Energy bounds for the spin-1 Heisenberg chain with nickel-mean bonds

An infinite chain has spins Sₙ of length 1 (ħ = 1). A bond of type A adds Sₙ·Sₙ₊₁ to H, and one of type B adds 0.5 Sₙ·Sₙ₊₁. The letters are those of the infinite word that A → ABBB, B → A generates. Bound the ground-state energy per site, e.

Bounds are rounded outwards (lower ones down, upper ones up). Gaps come from the printed bounds.

The word begins ABBBAAAABBBABBBABBBABBBA. The letter counts transform by [[1, 1], [3, 0]], with leading eigenvalue (1 + √13)/2, so A and B have frequencies (−1 + √13)/6 and (7 − √13)/6. Counting longer words in the substituted ones gives theirs likewise. Share each term equally among the windows of three spins that hold it. H is the sum of the windows' operators, so e is at least the mean of their lowest levels.

bonds | frequency | operator | lowest level
AA | (−5 + 2√13)/9 | 0.5 S₁·S₂ + 0.5 S₂·S₃ | −1.5
AB | (7 − √13)/18 | 0.5 S₁·S₂ + 0.25 S₂·S₃ | −(2 + √7)/4 ≈ −1.1614
BA | (7 − √13)/18 | 0.25 S₁·S₂ + 0.5 S₂·S₃ | −(2 + √7)/4 ≈ −1.1614
BB | (7 − √13)/9 | 0.25 S₁·S₂ + 0.25 S₂·S₃ | −0.75

So e ≥ −1.0895.

On four spins equal shares give −1.1194. Shares may depend on the word, if they still add up along the chain. These optimized and rounded ones do better:

bonds | frequency | operator | lowest level
AAA | (−10 + 4√13)/27 | 0.3 S₁·S₂ + 0.4 S₂·S₃ + 0.3 S₃·S₄ | −1.5170
AAB | (−5 + 2√13)/27 | 0.3 S₁·S₂ + 0.7 S₂·S₃ + 0.3 S₃·S₄ | −1.9532
ABB | (7 − √13)/18 | 0.1 S₂·S₃ + 0.1 S₃·S₄ | −0.3
BAA | (−5 + 2√13)/27 | 0.3 S₁·S₂ + 0.7 S₂·S₃ + 0.3 S₃·S₄ | −1.9532
BAB | (31 − 7√13)/54 | 0.3 S₁·S₂ + S₂·S₃ + 0.3 S₃·S₄ | −2.4429
BBA | (7 − √13)/18 | 0.1 S₁·S₂ + 0.1 S₂·S₃ | −0.3
BBB | (7 − √13)/18 | 0.1 S₁·S₂ + 0.3 S₂·S₃ + 0.1 S₃·S₄ | −0.7585

So e ≥ −1.0852.

On five spins equal shares give −1.0577. These optimized and rounded ones do better:

bonds | frequency | operator | lowest level
AAAA | (−5 + 2√13)/27 | 0.15 S₁·S₂ + 0.35 S₂·S₃ + 0.35 S₃·S₄ + 0.15 S₄·S₅ | −1.4373
AAAB | (−5 + 2√13)/27 | 0.15 S₁·S₂ + 0.3 S₂·S₃ + 0.35 S₃·S₄ + 0.15 S₄·S₅ | −1.3662
AABB | (−5 + 2√13)/27 | 0.2 S₁·S₂ + 0.5 S₂·S₃ + 0.35 S₃·S₄ + 0.25 S₄·S₅ | −1.8821
ABBB | (7 − √13)/18 | 0 | 0
BAAA | (−5 + 2√13)/27 | 0.15 S₁·S₂ + 0.35 S₂·S₃ + 0.3 S₃·S₄ + 0.15 S₄·S₅ | −1.3662
BABB | (31 − 7√13)/54 | 0.15 S₁·S₂ + 0.5 S₂·S₃ + 0.35 S₃·S₄ + 0.25 S₄·S₅ | −1.8202
BBAA | (−5 + 2√13)/27 | 0.25 S₁·S₂ + 0.35 S₂·S₃ + 0.5 S₃·S₄ + 0.2 S₄·S₅ | −1.8821
BBAB | (31 − 7√13)/54 | 0.25 S₁·S₂ + 0.35 S₂·S₃ + 0.5 S₃·S₄ + 0.15 S₄·S₅ | −1.8202
BBBA | (7 − √13)/18 | 0 | 0

So e ≥ −1.0382.

From above, cut the chain into blocks in symmetrized ground states, so that cut bonds average to zero. For example, open blocks have ground energies −2.000 for A, −1.000 for B, −4.646 for AAA, −3.792 for AAB, −3.229 for ABB, −3.000 for BAB and −2.323 for BBB. Optimized cuts give e ≤ −0.760 for blocks of up to 2 spins, −0.866 for 4, −0.928 for 6, −0.947 for 8 and −0.958 for 10. With up to six, the main blocks are BBABB (43% of the spins), BAAAA (18%) and AAAAB (18%). After 8 substitutions A and B become blocks of 1159 and 508 spins that tile the chain with the frequencies of A and B. On them, matrix-product states of bond dimension 16 have energies of at most −1176.13 and −511.70, so the mean energy over the mean length gives e ≤ −1.012.

In the optimized lower bounds below, each window may pass to the next any operator on their common spins, which can beat the shares printed above. A gap is the distance to −1.012, as a fraction of |e| ≈ 1.012.

spins | words | equal shares | gap | optimized | gap | time
3 | 4 | −1.0895 | 7.7% | −1.0895 | 7.7% | 0.2 s
4 | 7 | −1.1194 | 11% | −1.083 | 7.0% | 0.5 s
5 | 9 | −1.0577 | 4.5% | −1.038 | 2.6% | 1 s
6 | 10 | −1.068 | 5.5% | −1.036 | 2.4% | 9 s

Hence −1.036 ≤ e ≤ −1.012. The lower bound comes from the optimized windows of six spins in this table, by a separate certificate that is not printed.